Four-photon Rabi model with a Kerr term: which of two sectors lies lower

A doublet (σz = ±1, σ₊ = σ₋† = |↑⟩⟨↓|) couples to an untruncated oscillator a. In units of a's quantum,
H = a†a + 0.1σz + 0.5a†²a² + 0.02(a⁴ + a†⁴)(σ₊ + σ₋).
E₁ is the lowest energy among the states that H connects to |0,↓⟩ (no quanta), and E₂ the same for |0,↑⟩. Enclose E₂ − E₁.

Bounds are rounded outwards (lower ones down, upper ones up), and pivots are rounded down. Gaps come from the printed numbers.

First sector. a⁴σ₊ annihilates |0,↓⟩, and a†⁴σ₊ and a†⁴σ₋ alternately generate |0,↓⟩, |4,↑⟩, |8,↓⟩, |12,↑⟩, |16,↓⟩, …. In this chain d(n) = ⟨n|H|n⟩ and β(n) = ⟨n−1|H|n⟩², counting sites from 0.
|8j,↓⟩: d(2j) = 8j − 0.1 + 0.5(8j)(8j−1) = 32j² + 4j − 0.1, β(2j) = 0.0004(8j)(8j−1)(8j−2)(8j−3).
|8j+4,↑⟩: d(2j+1) = (8j+4) + 0.1 + 0.5(8j+4)(8j+3) = 32j² + 36j + 10.1, β(2j+1) = 0.0004(8j+4)(8j+3)(8j+2)(8j+1).
Thus d = −0.1, 10.1, 35.9, 78.1, 135.9, 210.1, 299.9, 406.1, … and β = 0, 0.0096, 0.672, 4.752, 17.472, 46.512, 102.0096, 196.56, ….

Second sector. a⁴σ₋ annihilates |0,↑⟩, and a†⁴σ₋ and a†⁴σ₊ alternately generate |0,↑⟩, |4,↓⟩, |8,↑⟩, |12,↓⟩, |16,↑⟩, ….
|8j,↑⟩: d(2j) = 8j + 0.1 + 0.5(8j)(8j−1) = 32j² + 4j + 0.1, β(2j) = 0.0004(8j)(8j−1)(8j−2)(8j−3).
|8j+4,↓⟩: d(2j+1) = (8j+4) − 0.1 + 0.5(8j+4)(8j+3) = 32j² + 36j + 9.9, β(2j+1) = 0.0004(8j+4)(8j+3)(8j+2)(8j+1).
Thus d = 0.1, 9.9, 36.1, 77.9, 136.1, 209.9, 300.1, 405.9, … and β = 0, 0.0096, 0.672, 4.752, 17.472, 46.512, 102.0096, 196.56, ….

In the first sector, ψ = (100, −1) has Σψ² = 10001 and Σdψ² = −1000 + 10.1 = −989.9, and the links subtract 2(100√0.0096) ≥ 19, so ⟨H⟩ ≤ (−989.9 − 19)/10001 ≤ −0.1. For any weight q > 0, a link can lower the energy by at most qψ(n)² + (β/q)ψ(n−1)², by a completed square. So H ≥ diag R, with R(n) = d(n) − q(n) − β(n+1)/q(n+1) and q(0) = 0. In the second sector, q(2j) = 0.4(8j)(8j−1) and q(2j+1) = 0.4(8j+4)(8j+3) give
R(2j) = 32j² + 4j + 0.1 − 0.4(8j)(8j−1) − 0.001(8j+2)(8j+1) = 6.336j² + 7.176j + 0.098,
R(2j+1) = 32j² + 36j + 9.9 − 0.4(8j+4)(8j+3) − 0.001(8j+6)(8j+5) = 6.336j² + 13.512j + 5.07.
Beyond site 3, R(n) ≥ R(4) = 39.794 ≥ x = 0.098, so there the pivots of H − x, eliminated inwards by p(n) = d(n) − x − β(n+1)/p(n+1), are at least q(n). From q(4) = 96, rounding down:
p(3): 77.802 − 17.472/96 → 77.62
p(2): 36.002 − 4.752/77.62 → 35.94
p(1): 9.802 − 0.672/35.94 → 9.783
p(0): 0.002 − 0.0096/9.783 → 0.001
All are positive, so E₂ ≥ 0.098 > −0.1 ≥ E₁.

Conversely, for E₂, ψ = (50, −1) has Σψ² = 2501 and Σdψ² = 250 + 9.9 = 259.9, and the links subtract 2(50√0.0096) ≥ 9.7, so ⟨H⟩ ≤ (259.9 − 9.7)/2501 ≤ 0.101. For E₁, q(2j) = 0.4(8j)(8j−1) and q(2j+1) = 0.4(8j+4)(8j+3) give
R(2j) = 32j² + 4j − 0.1 − 0.4(8j)(8j−1) − 0.001(8j+2)(8j+1) = 6.336j² + 7.176j − 0.102,
R(2j+1) = 32j² + 36j + 10.1 − 0.4(8j+4)(8j+3) − 0.001(8j+6)(8j+5) = 6.336j² + 13.512j + 5.27.
Beyond site 3, R(n) ≥ R(4) = 39.594 ≥ x = −0.102, and from q(4) = 96:
p(3): 78.202 − 17.472/96 → 78.02
p(2): 36.002 − 4.752/78.02 → 35.941
p(1): 10.202 − 0.672/35.941 → 10.183
p(0): 0.002 − 0.0096/10.183 → 0.001
Hence 0.198 ≤ E₂ − E₁ ≤ 0.101 + 0.102 = 0.203.

With more digits, and the two gaps' sum relative to the splitting of about 0.200:
last site kept | E₁ | E₂ | both gaps/splitting | decided | time
1 | [−0.1009439, −0.1009410] | [0.0990174, 0.0990206] | 3.1e-5 | yes | 9 ms
2 | [−0.1009428191, −0.1009428146] | [0.0990186325, 0.0990186373] | 4.7e-8 | yes | 10 ms
3 | [−0.1009428177, −0.1009428176] | [0.0990186340, 0.0990186341] | 1.0e-9 | yes | 10 ms
So 0.1999614516 ≤ E₂ − E₁ ≤ 0.1999614518 from the last row, against 0.2 without the coupling. The last row's upper states have ⟨a†a⟩ ≈ 3.71e-4 and ⟨σz⟩ ≈ −1.000, against ⟨a†a⟩ ≈ 4.02e-4 and ⟨σz⟩ ≈ 1.000 (uncertified).

With the couplings scaled by λ:
λ | E₂ − E₁
0.25 | [0.19999, 0.20000]
0.5 | [0.19999, 0.20000]
0.75 | [0.19997, 0.19998]
1 | [0.19996, 0.19997]
1.25 | [0.19993, 0.19994]
1.5 | [0.19991, 0.19992]
2 | [0.19984, 0.19985]